Single positivity conditions for spinless fermions on a graph of six sites and eight bonds

The c are fermion operators, and n = c†c. There are N particles. Enclose the lowest eigenvalue E₀ of
  (a) H = 6n₁n₂ + 2n₁n₃ + 2n₂n₄ + 2n₃n₅ + 2n₃n₆ + 2n₄n₅ + 2n₄n₆ + 2n₅n₆ − (c†₁c₂ + c†₁c₃ + c†₂c₄ − c†₃c₅ − c†₃c₆ − c†₄c₅ − c†₄c₆ + c†₅c₆ + h.c.); N = 2
  (b) H = 4n₁n₂ + 4n₁n₃ + 4n₂n₄ + 2n₃n₅ + 2n₃n₆ + 2n₄n₅ + 2n₄n₆ + 2n₅n₆ + (c†₁c₂ + c†₁c₃ + c†₂c₄ − c†₃c₅ − c†₃c₆ − c†₄c₅ − c†₄c₆ + c†₅c₆ + h.c.); N = 2

Bounds are rounded outwards (lower ones down, upper ones up). Percentages come from the rounded numbers as printed.

(a) H is unchanged by complex conjugation and the site permutations (5 6) and (1 2)(3 4). Average the ground state over the group that these generate, and write ≃ between operators that then have equal means. Then H ≃ −2c†₁c₂ − 4c†₁c₃ + 8c†₃c₅ − 2c†₅c₆ + 6n₁n₂ + 4n₁n₃ + 8n₃n₅ + 2n₅n₆. The aim is to write this as a constant plus positive multiples of operators P with ⟨P⟩ ≥ 0. Below, |A|² is A†A. The standard conditions D, Q and G are A†A for A made of cc, c†c† and c†c, while T1 and T2 are A†A + AA† for ccc and c†cc.

With inequalities on single sites and bonds, the operators are
  P₁ = 2 − Σn ≃ 2 − 2n₁ − 2n₃ − 2n₅ (mean 0)
  P₂ = n₁n₂ (D)
  P₃ = |n₁(1 − n₂) − c†₁c₂|² = n₁ + n₂ − 2n₁n₂ − (c†₁c₂ + h.c.) ≃ 2n₁ − 2c†₁c₂ − 2n₁n₂
  P₄ = n₁n₃ (D)
  P₅ = |n₁(1 − n₃) − c†₁c₃|² = n₁ + n₃ − 2n₁n₃ − (c†₁c₃ + h.c.) ≃ n₁ + n₃ − 2c†₁c₃ − 2n₁n₃
  P₆ = |2n₁(1 − n₃) − c†₁c₃|² = 4n₁ + n₃ − 5n₁n₃ − (2c†₁c₃ + h.c.) ≃ 4n₁ + n₃ − 4c†₁c₃ − 5n₁n₃
  P₇ = n₃n₅ (D)
  P₈ = |n₃(1 − n₅) + c†₃c₅|² = n₃ + n₅ − 2n₃n₅ + (c†₃c₅ + h.c.) ≃ n₃ + n₅ + 2c†₃c₅ − 2n₃n₅
  P₉ = n₅n₆ (D)
  P₁₀ = (1 − n₅)(1 − n₆) = 1 − n₅ − n₆ + n₅n₆ ≃ 1 − 2n₅ + n₅n₆ (Q)
  P₁₁ = |n₅(1 − n₆) − c†₅c₆|² = n₅ + n₆ − 2n₅n₆ − (c†₅c₆ + h.c.) ≃ 2n₅ − 2c†₅c₆ − 2n₅n₆
Then 3H ≃ 8P₁ + 24P₂ + 3P₃ + 26P₄ + 2P₅ + 2P₆ + 48P₇ + 12P₈ + 11P₉ + P₁₀ + 3P₁₁ − 17, so E₀ ≥ −17/3 ≥ −5.6667.

Allowing triangles too, the new operators are
  P₁₂ = |c†₃ − c†₅ − c†₆|² = 3 − n₃ − n₅ − n₆ + (c†₃c₅ + c†₃c₆ − c†₅c₆ + h.c.) ≃ 3 − n₃ − 2n₅ + 4c†₃c₅ − 2c†₅c₆
  P₁₃ = |2c₃ + c₅ + 2c₆|² = 4n₃ + n₅ + 4n₆ + (2c†₃c₅ + 4c†₃c₆ + 2c†₅c₆ + h.c.) ≃ 4n₃ + 5n₅ + 12c†₃c₅ + 4c†₅c₆
Then 21H ≃ 42P₁ + 168P₂ + 21P₃ + 168P₄ + 42P₅ + 224P₇ + 28P₈ + 88P₉ + 23P₁₁ + 10P₁₂ + 6P₁₃ − 114, so E₀ ≥ −38/7 ≥ −5.4286.

For an upper bound, take the state (unnormalized; a ket lists its sites' occupations, and its own creation operators stand in the order of those sites):
  2|101000⟩ + 3|100100⟩ − 4|100010⟩ − 4|100001⟩ + 3|011000⟩ + 2|010100⟩ − 4|010010⟩ − 4|010001⟩ − |001010⟩ − |001001⟩ − |000110⟩ − |000101⟩ on sites 1, 2, 3, 4, 5 and 6, with ⟨c†₁c₂⟩ = 22/47, ⟨c†₁c₃⟩ = ⟨c†₂c₄⟩ = 4/47, ⟨c†₃c₅⟩ = ⟨c†₃c₆⟩ = ⟨c†₄c₅⟩ = ⟨c†₄c₆⟩ = −10/47, ⟨c†₅c₆⟩ = 17/47, ⟨n₁n₂⟩ = ⟨n₅n₆⟩ = 0, ⟨n₁n₃⟩ = ⟨n₂n₄⟩ = 2/47, ⟨n₃n₅⟩ = ⟨n₃n₆⟩ = ⟨n₄n₅⟩ = ⟨n₄n₆⟩ = 1/94
This gives −2·(22/47) − 4·(4/47) + 8·(−10/47) − 2·(17/47) = −174/47 from the hopping and 4·(2/47) + 8·(1/94) = 12/47 from the interaction. So ⟨H⟩ = −162/47 ≤ −3.4468.

Hence −5.4286 ≤ E₀ ≤ −3.4468, a gap of 54% of the energy that the trial state gains by hopping (3.702). Numerically (uncertified) E₀ ≈ −3.4495, so the lower bound has over 99% of the slack.

(b) Average as before. Then H ≃ 2c†₁c₂ + 4c†₁c₃ − 8c†₃c₅ + 2c†₅c₆ + 4n₁n₂ + 8n₁n₃ + 8n₃n₅ + 2n₅n₆.

With inequalities on single sites and bonds, the operators are
  P₁ = 2 − Σn ≃ 2 − 2n₁ − 2n₃ − 2n₅ (mean 0)
  P₂ = n₁n₂ (D)
  P₃ = |n₁(1 − n₂) + c†₁c₂|² = n₁ + n₂ − 2n₁n₂ + (c†₁c₂ + h.c.) ≃ 2n₁ + 2c†₁c₂ − 2n₁n₂
  P₄ = n₁n₃ (D)
  P₅ = |n₁(1 − n₃) + c†₁c₃|² = n₁ + n₃ − 2n₁n₃ + (c†₁c₃ + h.c.) ≃ n₁ + n₃ + 2c†₁c₃ − 2n₁n₃
  P₆ = |2n₁(1 − n₃) + c†₁c₃|² = 4n₁ + n₃ − 5n₁n₃ + (2c†₁c₃ + h.c.) ≃ 4n₁ + n₃ + 4c†₁c₃ − 5n₁n₃
  P₇ = n₃n₅ (D)
  P₈ = |n₃(1 − n₅) − c†₃c₅|² = n₃ + n₅ − 2n₃n₅ − (c†₃c₅ + h.c.) ≃ n₃ + n₅ − 2c†₃c₅ − 2n₃n₅
  P₉ = n₅n₆ (D)
  P₁₀ = (1 − n₅)(1 − n₆) = 1 − n₅ − n₆ + n₅n₆ ≃ 1 − 2n₅ + n₅n₆ (Q)
  P₁₁ = |n₅(1 − n₆) + c†₅c₆|² = n₅ + n₆ − 2n₅n₆ + (c†₅c₆ + h.c.) ≃ 2n₅ + 2c†₅c₆ − 2n₅n₆
Then 3H ≃ 8P₁ + 18P₂ + 3P₃ + 38P₄ + 2P₅ + 2P₆ + 48P₇ + 12P₈ + 11P₉ + P₁₀ + 3P₁₁ − 17, so E₀ ≥ −17/3 ≥ −5.6667.

Allowing triangles too, the new operators are
  P₁₂ = |n₃(1 − n₅) − 2c†₃c₅|² = n₃ + 4n₅ − 5n₃n₅ − (2c†₃c₅ + h.c.) ≃ n₃ + 4n₅ − 4c†₃c₅ − 5n₃n₅
  P₁₃ = |c₃ + c₅ − 2c₆|² = n₃ + n₅ + 4n₆ + (c†₃c₅ − 2c†₃c₆ − 2c†₅c₆ + h.c.) ≃ n₃ + 5n₅ − 2c†₃c₅ − 4c†₅c₆
  P₁₄ = |2c₃ − c₅ − 2c₆|² = 4n₃ + n₅ + 4n₆ − (2c†₃c₅ + 4c†₃c₆ − 2c†₅c₆ + h.c.) ≃ 4n₃ + 5n₅ − 12c†₃c₅ + 4c†₅c₆
Then 60H ≃ 131P₁ + 360P₂ + 60P₃ + 731P₄ + 98P₅ + 11P₆ + 595P₇ + 120P₉ + 23P₁₂ + 2P₁₃ + 32P₁₄ − 262, so E₀ ≥ −131/30 ≥ −4.3667.

For an upper bound, fill the orthogonal orbitals (−1, −1, 3, 3, 2, 2) and (1, −1, −1, 1, 0, 0). Then γᵢⱼ = ⟨c†ᵢcⱼ⟩ is the sum of vᵢvⱼ/|v|² over the orbitals v, so γ₁₁ = γ₂₂ = 2/7, γ₃₃ = γ₄₄ = 4/7, γ₅₅ = γ₆₆ = γ₅₆ = 1/7, γ₁₂ = −3/14, γ₁₃ = γ₂₄ = −5/14, γ₃₅ = γ₃₆ = γ₄₅ = γ₄₆ = 3/14. By Wick's theorem, ⟨nᵢnⱼ⟩ = γᵢᵢγⱼⱼ − γᵢⱼ², so ⟨n₁n₂⟩ = ⟨n₁n₃⟩ = ⟨n₂n₄⟩ = ⟨n₃n₅⟩ = ⟨n₃n₆⟩ = ⟨n₄n₅⟩ = ⟨n₄n₆⟩ = 1/28, ⟨n₅n₆⟩ = 0. This gives 2·(−3/14) + 4·(−5/14) − 8·(3/14) + 2·(1/7) = −23/7 from the hopping and 20·(1/28) = 5/7 from the interaction. So ⟨H⟩ = −18/7 ≤ −2.5714.

Hence −4.3667 ≤ E₀ ≤ −2.5714, a gap of 55% of the energy that the trial state gains by hopping (3.286). Numerically E₀ ≈ −2.8376, so the lower bound has 85% of the slack.